The zero-point energy of springs on a strip of four triangles

Each site has a position x and a momentum p = −i∂/∂x. Enclose the lowest eigenvalue E₀ of
  (a) 2H = Σ pᵢ² + x₁² + 2x₂² + x₃² + x₄² + 2x₅² + x₆² + 2(x₁ − x₂)² + 2(x₁ − x₃)² + (x₂ − x₃)² + 2(x₂ − x₄)² + 4(x₃ − x₄)² + 2(x₃ − x₅)² + (x₄ − x₅)² + 2(x₄ − x₆)² + 2(x₅ − x₆)²
  (b) 2H = Σ pᵢ² + x₁² + 4x₂² + x₃² + x₄² + 4x₅² + x₆² + 4(x₁ − x₂)² + (x₁ − x₃)² + 4(x₂ − x₃)² + 4(x₂ − x₄)² + 4(x₃ − x₄)² + 4(x₃ − x₅)² + 4(x₄ − x₅)² + (x₄ − x₆)² + 4(x₅ − x₆)²

Bounds are rounded outwards (lower ones down, upper ones up), and the rounded matrix W has its diagonal lowered where the proof needs it. Percentages come from the rounded numbers as printed.

(a) The potential is xᵀKx/2, with K = [[5, −2, −2, 0, 0, 0], [−2, 7, −1, −2, 0, 0], [−2, −1, 10, −4, −2, 0], [0, −2, −4, 10, −1, −2], [0, 0, −2, −1, 7, −2], [0, 0, 0, −2, −2, 5]]. Dropping the springs gives E₀ ≥ 2 + √2 ≥ 3.4142, and a product of Gaussians gives E₀ ≤ ½Σ√Kᵢᵢ = √5 + √7 + √10 ≤ 8.0441. The exact answer is ½ tr √K, so let W be a rounded, symmetric √K. With A = ∇ + Wx and R = K − W², 2H = A†·A + ΣWᵢᵢ + xᵀRx. If R is diagonally dominant then R ⪰ 0, and ½ tr W is a lower bound. The energy of the state exp(−xᵀWx/2) exceeds that by ¼ tr(RW⁻¹), which is at most (tr R)/(4w) if W ⪰ w > 0.

Keeping only the diagonal and the bonds, take W = [[1.9, −0.5, −0.4, 0, 0, 0], [−0.5, 2.4, −0.3, −0.4, 0, 0], [−0.4, −0.3, 2.7, −0.7, −0.4, 0], [0, −0.4, −0.7, 2.7, −0.3, −0.4], [0, 0, −0.4, −0.3, 2.4, −0.5], [0, 0, 0, −0.4, −0.5, 1.9]].
Then R = [[0.98, 0.03, −0.31, −0.48, −0.16, 0], [0.03, 0.74, 0.05, −0.17, −0.24, −0.16], [−0.31, 0.05, 1.81, −0.46, −0.17, −0.48], [−0.48, −0.17, −0.46, 1.81, 0.05, −0.31], [−0.16, −0.24, −0.17, 0.05, 0.74, 0.03], [0, −0.16, −0.48, −0.31, 0.03, 0.98]], whose diagonal dominates by 0, 0.09, 0.34, 0.34, 0.09, 0. So E₀ ≥ 7. Gershgorin's discs give w = 0.9, and E₀ ≤ 7 + 7.06/(4·0.9) = 1613/180 ≤ 8.9612, which does not improve on the earlier upper bound.

Take W = [[2.05, −0.45, −0.45, −0.1, −0.05, −0.05], [−0.45, 2.45, −0.25, −0.4, −0.05, −0.05], [−0.45, −0.25, 2.9, −0.7, −0.4, −0.1], [−0.1, −0.4, −0.7, 2.9, −0.25, −0.45], [−0.05, −0.05, −0.4, −0.25, 2.45, −0.45], [−0.05, −0.05, −0.1, −0.45, −0.45, 2.05]].
Then R = [[0.3775, −0.1325, 0.02, −0.035, −0.025, 0.07], [−0.1325, 0.5675, −0.17, −0.115, 0, −0.025], [0.02, −0.17, 0.665, −0.23, −0.115, −0.035], [−0.035, −0.115, −0.23, 0.665, −0.17, 0.02], [−0.025, 0, −0.115, −0.17, 0.5675, −0.1325], [0.07, −0.025, −0.035, 0.02, −0.1325, 0.3775]], whose diagonal dominates by 0.095, 0.125, 0.095, 0.095, 0.125, 0.095. So E₀ ≥ 7.4. Gershgorin's discs give w = 0.95, and E₀ ≤ 7.4 + 3.22/(4·0.95) = 1567/190 ≤ 8.2474, which does not improve on the earlier upper bound.

Hence 7.4 ≤ E₀ ≤ 8.0441, a gap of 14% of the upper bound on what the springs add (8.0441 − 3.4142 = 4.6299). Numerically (uncertified) E₀ ≈ 7.7070, so the upper bound has 52% of the slack.

(b) Now K = [[6, −4, −1, 0, 0, 0], [−4, 16, −4, −4, 0, 0], [−1, −4, 14, −4, −4, 0], [0, −4, −4, 14, −4, −1], [0, 0, −4, −4, 16, −4], [0, 0, 0, −1, −4, 6]]. Without springs, E₀ ≥ 4, and a product of Gaussians gives E₀ ≤ ½Σ√Kᵢᵢ = 4 + √6 + √14 ≤ 10.1912.

Keeping only the diagonal and the bonds, take W = [[2, −0.7, −0.3, 0, 0, 0], [−0.7, 3.5, −0.6, −0.6, 0, 0], [−0.3, −0.6, 3.3, −0.7, −0.6, 0], [0, −0.6, −0.7, 3.3, −0.6, −0.3], [0, 0, −0.6, −0.6, 3.5, −0.7], [0, 0, 0, −0.3, −0.7, 2]].
Then R = [[1.42, −0.33, 0.17, −0.63, −0.18, 0], [−0.33, 2.54, −0.55, −0.34, −0.72, −0.18], [0.17, −0.55, 1.81, −0.1, −0.34, −0.63], [−0.63, −0.34, −0.1, 1.81, −0.55, 0.17], [−0.18, −0.72, −0.34, −0.55, 2.54, −0.33], [0, −0.18, −0.63, 0.17, −0.33, 1.42]], whose diagonal dominates by 0.11, 0.42, 0.02, 0.02, 0.42, 0.11. So E₀ ≥ 8.8. Gershgorin's discs give w = 1, and E₀ ≤ 8.8 + 11.54/(4·1) = 11.685, which does not improve on the earlier upper bound.

Take W = [[2.25, −0.7, −0.25, −0.1, −0.05, −0.05], [−0.7, 3.75, −0.65, −0.6, −0.1, −0.05], [−0.25, −0.65, 3.45, −0.7, −0.6, −0.1], [−0.1, −0.6, −0.7, 3.45, −0.65, −0.25], [−0.05, −0.1, −0.6, −0.65, 3.75, −0.7], [−0.05, −0.05, −0.1, −0.25, −0.7, 2.25]].
Then R = [[0.37, −0.03, −0.135, −0.07, −0.02, 0.105], [−0.03, 0.6525, 0.02, −0.2825, −0.1, −0.02], [−0.135, 0.02, 0.7525, 0, −0.2825, −0.07], [−0.07, −0.2825, 0, 0.7525, 0.02, −0.135], [−0.02, −0.1, −0.2825, 0.02, 0.6525, −0.03], [0.105, −0.02, −0.07, −0.135, −0.03, 0.37]], whose diagonal dominates by 0.01, 0.2, 0.245, 0.245, 0.2, 0.01. So E₀ ≥ 9.45. Gershgorin's discs give w = 1.1, and E₀ ≤ 9.45 + 3.55/(4·1.1) = 4513/440 ≤ 10.2569, which does not improve on the earlier upper bound.

Hence 9.45 ≤ E₀ ≤ 10.1912, a gap of 12% of the upper bound on what the springs add (10.1912 − 4 = 6.1912). Numerically E₀ ≈ 9.7305, so the upper bound has 62% of the slack.